Young-diagram inequalities for the SU(4) chain of linked tetrahedra

For each n ∈ ℤ, the sites aₙ, bₙ, cₙ and dₙ have four states (colours), P swaps two sites, and

H = Σₙ [P(aₙ, bₙ) + P(aₙ, cₙ) + P(aₙ, dₙ) + P(bₙ, cₙ) + P(bₙ, dₙ) + P(cₙ, dₙ) + 2 P(dₙ, aₙ₊₁)].

Bound the ground-state energy per cell, e, in exact rationals.

Bounds and percentage ranges are rounded outwards (lower ends down, upper ends up), but values after ≈ are rounded to the nearest. The gap and percentages come from the printed bounds.

Averaged over n, let x = ⟨P(aₙ, bₙ) + P(aₙ, cₙ) + P(bₙ, dₙ) + P(cₙ, dₙ)⟩/4, y = ⟨P(aₙ, dₙ)⟩, z = ⟨P(bₙ, cₙ)⟩ and u = ⟨P(dₙ, aₙ₊₁)⟩, so that e = 4x + y + z + 2u. A block here is two groups of sites, with one coupling inside each and one between them. The sum P(A) of all swaps in a group equals Σ(column − row) over the boxes of its Young diagram, which has at most four rows and is written by row lengths. The swaps across are P(A; B) = P(A ∪ B) − P(A) − P(B), and α⊗β → γ gives the diagrams of A, B and A ∪ B. A block's lowest level, averaged over its images under the lattice's symmetries, is a linear inequality on the means, and a linear program combines these.

Single bonds give x ≥ −1, y ≥ −1, z ≥ −1 and u ≥ −1, so e ≥ −4 − 1 − 1 − 2 = −8. Such blocks of three or four gain nothing in x, y, z and u alone.

Blocks of up to five sites:
- 2P(a₁, d₁; b₁) − P(a₁, d₁) is least for [11]⊗[1] → [111], at 2(−3 + 1) − (−1) = −3, tied with [2]⊗[1] → [21], so 4x − y ≥ −3.
- P(a₁, b₁, c₁, a₂; d₁) is least for [211]⊗[1] → [2111], at −5 + 2 = −3, so 2x + y + u ≥ −3 (the last optimum had −4).
Then e = (1/3)(4x − y) + (4/3)(2x + y + u) + z + (2/3)u ≥ −1 − 4 − 1 − 2/3 = −20/3 ≈ −6.6667. An optimal point is x = −5/6, y = −1/3, z = −1, u = −1. Such blocks of six gain nothing in x, y, z and u alone.

Bring in the uncoupled p = ⟨P(bₙ, aₙ₊₁) + P(cₙ, aₙ₊₁) + P(dₙ, bₙ₊₁) + P(dₙ, cₙ₊₁)⟩/4, which must cancel in the end:
- 2P(a₁, c₁, a₂; b₁, d₁) − P(b₁, d₁) is least for [111]⊗[2] → [2111], at 2(−5 + 3 − 1) − 1 = −7, tied with [21]⊗[11] → [2111] and [21]⊗[2] → [221], so 3x + 2y + 2z + 2u + 2p ≥ −7.
- 3P(b₁, c₁, a₂; d₁) − P(b₁, c₁, a₂) is least for [111]⊗[1] → [1111], at 3(−6 + 3) − (−3) = −6, tied with [21]⊗[1] → [211] and [3]⊗[1] → [31], so 6x − z + 3u − 2p ≥ −6.
Then e = (1/13)(4x − y) + (4/13)(3x + 2y + 2z + 2u + 2p) + (6/13)(2x + y + u) + (4/13)(6x − z + 3u − 2p) + (9/13)z ≥ −3/13 − 28/13 − 18/13 − 24/13 − 9/13 = −82/13 ≈ −6.3077. An optimal point is x = −12/13, y = −9/13, z = −1, u = −6/13, p = 1/26.

Bring in the uncoupled q = ⟨P(aₙ, aₙ₊₁) + P(dₙ, dₙ₊₁)⟩/2, which must cancel in the end:
- 2P(a₂, b₂, c₂, d₂; d₁, a₃) + 3P(a₂, b₂, c₂, d₂) is least for [1111]⊗[11] → [2211], at 2(−5 + 6 + 1) + 3×(−6) = −14, tied with [1111]⊗[2] → [3111] and [211]⊗[2] → [2211], so 12x + 3y + 3z + 4u + 8p + 4q ≥ −14.
- 3P(a₁, b₁, a₂; d₁) − P(a₁, b₁, a₂) is least for [111]⊗[1] → [1111], at 3(−6 + 3) − (−3) = −6, tied with [21]⊗[1] → [211] and [3]⊗[1] → [31], so 2x + 3y + 3u − p − q ≥ −6.
- 2P(a₁, a₂; d₁) − P(a₁, a₂) is least for [11]⊗[1] → [111], at 2(−3 + 1) − (−1) = −3, tied with [2]⊗[1] → [21], so 2y + 2u − q ≥ −3.
Then e = (15/56)(4x − y) + (5/56)(12x + 3y + 3z + 4u + 8p + 4q) + (2/7)(2x + 3y + 3u − p − q) + (3/14)(6x − z + 3u − 2p) + (1/14)(2y + 2u − q) + (53/56)z ≥ −45/56 − 5/4 − 12/7 − 9/7 − 3/14 − 53/56 = −87/14 ≈ −6.2143. An optimal point is x = −51/56, y = −9/14, z = −1, u = −13/28, p = 1/14, q = 11/14.

All two-group blocks of up to six among seven consecutive sites (ordered a₁, b₁, c₁, d₁, a₂, …), with 11 unknowns, stay at −87/14. The uncoupled p and q were picked with hindsight, by trying subsets of the means in this program's certificate.

From above, take products of antisymmetrized blocks. A swap is −1 inside one, and between blocks its mean is the chance of equal colours. Periods of 1, 2 and 3 cells were searched.
- Single sites, repeated every cell: give colour 1 to a₁, colour 2 to b₁, colour 3 to c₁ and colour 4 to d₁. Then x = 0, y = 0, z = 0 and u = 0, so e ≤ 0.
- Pairs, repeated every cell: antisymmetrize b₁c₁ in colours {1, 2} and d₁a₂ in colours {3, 4}. Then x = 0, y = 1/2, z = −1 and u = −1, so e ≤ −5/2 = −2.5.
- Up to four sites, repeated every cell: antisymmetrize a₁b₁c₁d₁ in a singlet. Then x = −1, y = −1, z = −1 and u = 1/4, so e ≤ −11/2 = −5.5.

Numerically, weighted clusters of 8 sites certify e ≥ −6.078 (0.6 s for the best cluster tried), and a matrix-product state of bond dimension 32 certifies e ≤ −6.007 (4 s). The gap between the rational bounds −87/14 and −11/2 is 0.714, about 8.9% of the best upper bound's depth below the infinite-temperature energy of 2. By the numerical bounds, the rational lower bound's own error is 19 to 30% of that gap.

The matrix-product state has x = −0.9126, y = −0.8282, z = −1.0000, u = −0.2646, p = 0.3287 and q = 0.3314 (uncertified). Its excess over −87/14, which includes its own error, is the sum of each inequality's slack times its multiplier:

inequality | slack | multiplier | product
4x − y ≥ −3 | 0.1778 | 15/56 | 0.0476
12x + 3y + 3z + 4u + 8p + 4q ≥ −14 | 0.4610 | 5/56 | 0.0412
2x + 3y + 3u − p − q ≥ −6 | 0.2363 | 2/7 | 0.0675
6x − z + 3u − 2p ≥ −6 | 0.0732 | 3/14 | 0.0157
2y + 2u − q ≥ −3 | 0.4830 | 1/14 | 0.0345
z ≥ −1 | 0.0000 | 53/56 | 0.0000

These products, from the rounded means, add up to 0.2065.

With coupling J on the u bonds, e = 4x + y + z + Ju. Leaving out the uncoupled pairs, the inequalities above give:

J | optimal x, y, z, u | e ≥
0 to 4/3 | −1, −1, −1, 0 | −6
4/3 to 4 | −5/6, −1/3, −1, −1 | −14/3 − J